Grand potential of free fermions on the bilayer square lattice with two types of bond at T = 1

The infinite bilayer square lattice has sites A and B in each cell (r₁,r₂). With a bare letter meaning cell 0, the bonds of type 1 are the translates of A–A(1,0), A–B and B–B(1,0); those of type 2 are the translates of A–A(0,1) and B–B(0,1). Spinless fermions hop with the one-particle matrix h, whose elements are −2 on type 1 and −1 on type 2, at zero chemical potential. With Boltzmann's constant 1, bound W = −T ln 2 − Ω, where Ω is the grand potential per site.

Bounds are rounded outwards (lower ones down, upper ones up), and the gaps between them come from the printed numbers.

Over h's eigenvalues ε, Ω = ⟨ε⟩/2 − T⟨ln 2cosh(ε/2T)⟩. So W is the mean of g(x) = ln cosh((1/2)√x) over the spectrum of x = h². As a sum of T ln(1 + x/ν²) over Matsubara frequencies ν, g has derivatives of alternating sign. The largest absolute row sum of h is 8, so x ≤ 64.

Summing the squares in a row of hᵏ gives the diagonal of h²ᵏ.
h²: 3×2² + 2×1² = 14; h⁴: 14² + 2×8² + 8×4² + 2×1² = 454; h⁶: 68² + 2×60² + 2×39² + 6×24² + 4×12² + 2×8² + 6×6² + 2×1² = 19244; h⁸: 454² + 2×352² + 2×248² + 4×216² + 2×208² + 4×96² + 2×76² + 2×64² + 4×48² + 4×32² + 4×24² + 2×16² + 6×8² + 2×1² = 923206.

For k = 0, 1, …, the moments mₖ = ⟨xᵏ⟩ begin 1, 14, 454, 19244, 923206, 47358244, 2531570716, 139161291416. The means of (64 − x)xᵏ begin 50, 442, 9812, 308410, 11726940, 499356900.

A Gauss, Radau or Lobatto rule replaces the spectrum by a few weighted nodes with the same moments up to order K, fixing none, one or both ends of x's range as nodes. The others are the roots of a polynomial that is orthogonal under the weight which vanishes at those ends. The rule integrates a Hermite interpolant of g, whose remainder has one sign, so rules with a node at 0 give lower bounds and the others upper bounds.
K = 1: Lobatto gives (25/32) g(0) + (7/32) g(64), so W ≥ 0.723.
   Gauss gives g(14), so W ≤ 1.202.
K = 2: Radau gives (129/227) g(0) + (98/227) g(227/7), so W ≥ 0.931.
   Radau gives 0.90645 g(221/25) + (129/1379) g(64) ≈ 0.7644 + 0.3094, so W ≤ 1.074.
K = 3: Lobatto gives 0.4701 g(0) + 0.47632 g(4906/221) + 0.053532 g(64) ≈ 0 + 0.796 + 0.177, so W ≥ 0.973.
   Gauss, from the roots of 43x² − 2148x + 10550, gives 0.7821 g(5.522) + 0.21789 g(44.432) ≈ 0.4481 + 0.5754, so W ≤ 1.024.
K = 4: Radau, from the roots of 5275x² − 349009x + 4066999, gives 0.3874 g(0) + 0.48045 g(15.099) + 0.1321 g(51.06) ≈ 0 + 0.6102 + 0.3805, so W ≥ 0.990.
   Radau, from the roots of 24603x² − 923633x + 3336823, gives 0.6983 g(4.050) + 0.2667 g(33.49) + 0.03502 g(64) ≈ 0.306 + 0.588 + 0.116, so W ≤ 1.010.
K = 5: Lobatto, from the roots of x² − 53.873314x + 498.17864, gives 0.3422 g(0) + 0.469763 g(11.8567) + 0.1640958 g(42.01661) + 0.02399 g(64) ≈ 0 + 0.49794 + 0.41834 + 0.07934, so W ≥ 0.9956.
   Gauss, from the roots of 1575723x³ − 128191102x² + 2410600707x − 5872863002, gives 0.60630 g(2.8543) + 0.300726 g(23.9276) + 0.092974 g(54.572) ≈ 0.19463 + 0.52932 + 0.27903, so W ≤ 1.0030.

Gaps are relative to the last row's midpoint, W ≈ 0.999, and some odd K are skipped.
K | W ≥ | W ≤ | gap/W
6 | 0.9978 | 1.0008 | 0.30%
7 | 0.9986 | 0.9999 | 0.13%
8 | 0.99897 | 0.99948 | 0.051%
10 | 0.999174 | 0.999264 | 0.0090%
12 | 0.999208 | 0.999226 | 0.0018%
14 | 0.9992152 | 0.9992184 | 0.00032%
16 | 0.99921647 | 0.99921707 | 6.0×10⁻⁵%
These rules and 20 exact moments took 0.1 s. The high-temperature series begins 7/4 − 227/96 + 4811/720 − 7847251/322560 ≈ −18.26, with growing terms. Over a range of T, K = 8 gives:
T | W ≥ | W ≤
4 | 0.405895 | 0.405896
2 | 0.692690 | 0.692693
1 | 0.99897 | 0.99948
1/2 | 1.2265 | 1.2363
1/4 | 1.354 | 1.390

The derivatives of ½√x tanh(√x/2T) and of √x alternate too. At K = 16, the first gives the energy −1.4019250 ≤ ⟨H − μN⟩ ≤ −1.4019173 per site, hence for the entropy s = (⟨H − μN⟩ − Ω)/T, 0.2904386 ≤ s ≤ 0.2904470. The second gives −1.543 ≤ Ω ≤ −1.517 at T = 0.